Four polarized electrons on a sphere around a monopole

Four polarized electrons move on a continuous sphere of radius R = 1.5 bohr, pierced evenly by five flux quanta (all Landau levels, no Zeeman term). In units of R and ħ²/mR², and with kinetic momenta π, H = Σ½πᵢ² + ΣV over six pairs, with V = 1.5/r along the chord r. E is the lowest level with L = 2.

Bounds are rounded outwards (lower ones down, upper ones up). Gaps come from the printed numbers.

Shells l = 5/2, 7/2, 9/2, 11/2, … have energies 1.25, 4.75, 9.25, 14.75, … This symmetry first occurs in the configuration (5/2)⁴, and has 1, 3, 7, 2, 4, 10, 1, … multiplets at kinetic energies 5, 8.5, 12, 13, 15.5, 16.5, 18.5, … So r ≤ 2 gives E ≥ 5 + 6 × 0.75 = 9.5.

In Legendre polynomials 1/r = ΣPₖ and r = 4/3 − (4/5)P₁ − (4/21)P₂ − (4/45)P₃ − (4/77)P₄ − … By exchange symmetry and angular momentum J, that state and the first of some other symmetries have these numbers of pairs.
pair | J | ⟨1/r⟩ = ⟨P₀⟩ + ⟨P₁⟩ + … | ⟨r⟩ | L = 2 | L = 0 | L = 4
(5/2)², antisymmetric | 0 | 1 − 5/7 + 5/14 − 5/42 + 1/42 + … = 6/11 | 24/13 | 1/3 | 4/3 | 1/3
(5/2)², antisymmetric | 2 | 1 − 23/49 + 1/28 + 29/588 − 1/84 + … = 325/539 | 1700/1001 | 8/3 | 5/3 | 5/3
(5/2)², antisymmetric | 4 | 1 + 5/49 − 5/28 − 95/1764 − 1/252 + … = 4199/4851 | 1292/1001 | 3 | 3 | 4
For L = 2, first order is 5 + 1.5 × (0.1818 + 1.6079 + 2.5968), so E ≤ 11.580. Bazley's V ≥ Π(ΠV⁻¹Π)⁻¹Π, with Π projecting on this configuration, puts 1/⟨r⟩ for ⟨1/r⟩, giving 5 + 1.5 × (0.1806 + 1.5702 + 2.3243) ≈ 11.113, but the untouched levels start at 8.5, so only that much is proved.

Projecting V + c on all products under a kinetic cut leaves the others above cut − 6c. For example 1/(V + 3) ≈ 0.234 − 0.0531P₁ − 0.0339P₂ − 0.0236P₃ − … Against Rayleigh–Ritz there, relative to the Coulomb shift 6.49:
cut | multiplets | c | lower | upper | gap | time
12 | 4 | 0 | 11.325 | 11.531 | 3.2% | 40 ms
15.5 | 13 | 0.6 | 11.437 | 11.503 | 1.0% | 0.10 s
19 | 28 | 1.2 | 11.463 | 11.496 | 0.51% | 0.27 s
23.5 | 59 | 2 | 11.475 | 11.493 | 0.28% | 0.51 s
30 | 124 | 3 | 11.480 | 11.492 | 0.18% | 1.5 s
At the last cut c = 0 would give 11.471. Altogether 11.480 ≤ E ≤ 11.492. In the trial state's main configurations, the projected (and trial) state has weight 0.984 (0.984) in (5/2)⁴, 0.012 (0.012) in (5/2)³(7/2) and 0.003 (0.003) in (5/2)²(7/2)², and its pairs average P₁ ≈ −0.216 (−0.216), P₂ ≈ −0.072 (−0.072) and P₃ ≈ 0.001 (0.0005).

The same method encloses those other symmetries' lowest levels.
symmetry | first in | first order | lowest level | against E
L = 0 | (5/2)⁴ | 5 + 1.5 × (0.7273 + 1.0049 + 2.5968) ≈ 11.494 | [11.427, 11.446] | 0.034 to 0.065 below
L = 4 | (5/2)⁴ | 5 + 1.5 × (0.1818 + 1.0049 + 3.4624) ≈ 11.974 | [11.819, 11.835] | 0.327 to 0.355 above